Li²⁺ in a spherical cavity with a harmonic potential: hypervirial bounds

In atomic units, H = −½∇² − 3/r + 32r² acts in the 3D continuum region r < 0.5, with ψ = 0 at r = 0.5. Use moments of the density to locate E, the second level with ℓ = 2, and its force on the wall at r = R = 0.5, meaning −∂E/∂R at fixed potential. Levels are counted within that sector.

Bounds, including intermediate ones, are rounded outwards (lower ones down, upper ones up). Gaps come from the printed numbers.

With r = ½x and e = ½E, u = r × (radial function) obeys −u″ + Qu = eu, where Q = 6/x² − 3/x + 4x². Let ∫u² dx = 1 and w = u′(1)². For g(0) = 0, the commutator with g∂ + ∂g gives ⟨Dg⟩ = g(1)w, where Dg = ½g‴ + 2(e − Q)g′ − Q′g. So
  g = x: w = 2e + 3⟨1/x⟩ − 16⟨x²⟩
  g = x²: w = 4e⟨x⟩ − 12⟨1/x⟩ + 9 − 24⟨x³⟩
  g = x³: w = 6e⟨x²⟩ − 21 + 15⟨x⟩ − 32⟨x⁴⟩
  g = x⁴: w = 8e⟨x³⟩ − 24⟨x⟩ + 21⟨x²⟩ − 40⟨x⁵⟩
  g = x⁵: w = 10e⟨x⁴⟩ − 18⟨x²⟩ + 27⟨x³⟩ − 48⟨x⁶⟩
  g = x⁶: w = 12e⟨x⁵⟩ + 33⟨x⁴⟩ − 56⟨x⁷⟩
  g = x⁷: w = 14e⟨x⁶⟩ + 33⟨x⁴⟩ + 39⟨x⁵⟩ − 64⟨x⁸⟩
  g = x⁸: w = 16e⟨x⁷⟩ + 84⟨x⁵⟩ + 45⟨x⁶⟩ − 72⟨x⁹⟩
If Dg > 0 inside and g(1) ≤ 0, the two sides have opposite signs, so no level has that e. Dg is linear in e, so checking two energies excludes all between. The windows below are placed knowing the levels, from local-energy bounds.

g = 3x − 50x² + 365x³ − 1403x⁴ + 2928x⁵ − 3317x⁶ + 1916x⁷ − 442x⁸ has g(1) = 0 and
  x·Dg = e(6x − 200x² + 2190x³ − 11224x⁴ + 29280x⁵ − 39804x⁶ + 26824x⁷ − 7072x⁸) + 609 − 8115x + 39147x² − 82215x³ + 80256x⁴ − 57913x⁵ + 93716x⁶ − 160434x⁷ + 185752x⁸ − 122624x⁹ + 31824x¹⁰.
At e = 42 that is 609 − 7863x + 30747x² + 9765x³ − 391152x⁴ + 1171847x⁵ − 1578052x⁶ + 966174x⁷ − 111272x⁸ − 122624x⁹ + 31824x¹⁰, which stays above 2.8 on 0 < x < 1, coming closest near x = 0.76.
At e = 52 that is 609 − 7803x + 28747x² + 31665x³ − 503392x⁴ + 1464647x⁵ − 1976092x⁶ + 1234414x⁷ − 181992x⁸ − 122624x⁹ + 31824x¹⁰, which stays above 2 on 0 < x < 1, coming closest near x = 0.22.
This excludes 42 ≤ e ≤ 52.

g = 6x − 90x² + 580x³ − 1882x⁴ + 2758x⁵ − 5693x⁷ + 7851x⁸ − 4516x⁹ + 986x¹⁰ has g(1) = 0 and
  x·Dg = e(12x − 360x² + 3480x³ − 15056x⁴ + 27580x⁵ − 79702x⁷ + 125616x⁸ − 81288x⁹ + 19720x¹⁰) + 1098 − 12990x + 53868x² − 89262x³ + 76626x⁴ − 206429x⁵ + 512737x⁶ − 483585x⁷ + 18156x⁸ + 420554x⁹ − 565272x¹⁰ + 361280x¹¹ − 86768x¹².
At e = 56 that is 1098 − 12318x + 33708x² + 105618x³ − 766510x⁴ + 1338051x⁵ + 512737x⁶ − 4946897x⁷ + 7052652x⁸ − 4131574x⁹ + 539048x¹⁰ + 361280x¹¹ − 86768x¹², which stays above 0.92 on 0 < x < 1, coming closest near x = 0.50.
At e = 64 that is 1098 − 12222x + 30828x² + 133458x³ − 886958x⁴ + 1558691x⁵ + 512737x⁶ − 5584513x⁷ + 8057580x⁸ − 4781878x⁹ + 696808x¹⁰ + 361280x¹¹ − 86768x¹², which stays above 0.73 on 0 < x < 1, coming closest near x = 0.44.
This excludes 56 ≤ e ≤ 64.

Local-energy bounds show that the second level is the only one between e = 64 and 112, with the next Δ ≈ 68.2 higher. For each degree of g, linear programs extend chains of excluded windows inwards from those two values until the steps become small, each aimed part of the way to the known level and checked exactly. On what is left, any g with g(1) = 1 puts w between the extremes of Dg.
degree | new windows | e ≥ | e ≤ | gap/Δ | w ≥ | w ≤ | seconds
4 | 0 | 64 | 112 | 0.70 | – | – | 0.05
6 | 0 | 64 | 112 | 0.70 | – | – | 0.07
8 | 0 | 64 | 112 | 0.70 | – | – | 0.09
10 | 5 | 71 | 112 | 0.60 | – | – | 0.2
12 | 13 | 76.5 | 81.9 | 0.079 | 153 | 164 | 0.6
14 | 13 | 77.75 | 78.39 | 0.0094 | 155.7 | 157.0 | 0.8
16 | 10 | 78.047 | 78.108 | 8.9e-4 | 156.28 | 156.41 | 0.8
The best of these give 156.09 ≤ E ≤ 156.22, and the force w/(2R³) = w/0.25 lies between 625.12 and 625.64.

The eigenfunction has e ≈ 78.1, ⟨1/x⟩ ≈ 2.061, ⟨x⟩ ≈ 0.5718 and ⟨x²⟩ ≈ 0.3745 (uncertified), so the first relation reads w ≈ 156.2 + 6.2 − 6.0 ≈ 156.